Stability against breakup of p e⁺ e⁺ e⁻ e⁻

Five point charges move in continuous three-dimensional space, with H = Σ pᵢ²/2mᵢ + Σᵢ<ⱼ qᵢqⱼ/rᵢⱼ and ħ = 1. Particles 1 to 5 are p, e⁺, e⁺, e⁻, e⁻, with charges +1, +1, +1, −1, −1 and masses 1836.15, 1, 1, 1, 1 in electron masses, so that energies are in hartree. Only Coulomb forces act, and nothing decays. E is the bottom of the spectrum, at zero total momentum, with identical particles symmetric in space. Labels such as 14 name groups of particles. Is there a bound state, and by how much?

All bounds are rounded outwards (lower ones down, upper ones up). Percentages come from the printed numbers and, except the first trial function's, are rounded down.

By the HVZ theorem the continuum starts at the lowest breakup into two fragments. A trial energy proves binding only against lower bounds on those. A fragment with no attraction counts as 0, and a pair with attraction −g/r and ν = 1/mᵢ + 1/mⱼ has −g²/(2ν). Triples are bounded below by a verified local energy (Barta) or by their pairs, and quadruples by a splitting into triples or by H₂'s clamped-nuclei curve. Upper bounds come from Gaussians or from their own breakups. Rounded outwards:
14 (p e⁻), 15: g = 1, ν = 1/1836.15 + 1, energy [−0.49973, −0.49972]
24 (e⁺ e⁻), 25, 34, 35: g = 1, ν = 2, energy −0.25
124 (p e⁺ e⁻), 125, 134, 135: [−0.50048, −0.49972], not shown to be below its pair 14
145 (p e⁻ e⁻): [−0.53002, −0.52744], at least 5.5% below its pair 14
234 (e⁺ e⁺ e⁻), 235: [−0.26380, −0.26200], at least 4.8% below its pair 24
245 (e⁺ e⁻ e⁻), 345: [−0.26380, −0.26200], at least 4.8% below its pair 24
1234 (p e⁺ e⁺ e⁻), 1235: [−0.51676, −0.49972]
1245 (p e⁺ e⁻ e⁻), 1345: [−0.90585, −0.78880]
2345 (e⁺ e⁺ e⁻ e⁻): [−0.57011, −0.51600]

The breakups, up to symmetry, are:
fragments | their charges | energy
1245 + 3 | 0, +1 | [−0.90585, −0.78880]
234 + 15 | +1, 0 | [−0.76353, −0.76172]
124 + 35 | +1, 0 | [−0.75048, −0.74972]
145 + 23 | −1, +2 | [−0.53002, −0.52744]
2345 + 1 | 0, +1 | [−0.57011, −0.51600]
1234 + 5 | +2, −1 | [−0.51676, −0.49972]
245 + 13 | −1, +2 | [−0.26380, −0.26200]
123 + 45 | +3, −2 | 0
The lowest is 1245 + 3.

A first trial function is exp(−Σ aᵢⱼrᵢⱼ²), with a₁₄ = a₁₅ = 0.12, a₂₄ = a₂₅ = a₃₄ = a₃₅ = 0.013 and the rest zero. Its kinetic energy is (3/2)Σaν ≈ (3/2)(2 × 0.12 × 1.001 + 4 × 0.013 × 2) ≈ 0.516. Each ⟨1/r⟩ is √(8/(πΩ)), where Ω is the pair's resistance in a network of conductances aᵢⱼ: Ω₁₂ = Ω₁₃ = 42.63, Ω₁₄ = Ω₁₅ = 7.591, Ω₂₃ = 76.92, Ω₂₄ = Ω₂₅ = Ω₃₄ = Ω₃₅ = 41.89, Ω₄₅ = 13.70. The potential energy is 2 × 0.2444 − 2 × 0.5792 + 0.1819 − 4 × 0.2466 + 0.4311 ≈ −1.043. The total, about −0.527, is 42% short of −0.90585.

Sums of such Gaussians, symmetrized and with every aᵢⱼ locally optimized as a random search adds terms, under a growing cap on their widths, give in ball arithmetic the upper bounds U. Margins are relative, and rounded down.
Gaussians | U | margin below −0.90585 | below −0.78880 (no proof) | seconds
1 | −0.665 | −26.6% | −15.7% | 0.05
4 | −0.764 | −15.7% | −3.15% | 0.2
12 | −0.797 | −12.1% | 1.03% | 1.4
35 | −0.80731 | −10.9% | 2.34% | 4.3
100 | −0.80949 | −10.7% | 2.62% | 15
300 | −0.80988 | −10.6% | 2.67% | 64

The best U is 0.021 below the fragments' own upper bound, but two upper bounds prove nothing. Binding stays unproved until 1245 + 3 can be shown to lie above −0.80988. A separate splitting of H into triples gives E ≥ −1.2129, so the binding energy is at most 0.425.

In the last trial state (⟨1/r⟩ is rounded so as to raise the energy, and ⟨r⟩ is uncertified):
pairs | qᵢqⱼ | ⟨1/r⟩ | ⟨r⟩ | ⟨r⟩ of the pair alone
12, 13 | +1 | 0.27500 | 4.94 | –
14, 15 | −1 | 0.72989 | 2.28 | 1.50
23 | +1 | 0.17153 | 7.38 | –
24, 25, 34, 35 | −1 | 0.31412 | 4.96 | 3.00
45 | +1 | 0.37503 | 3.51 | –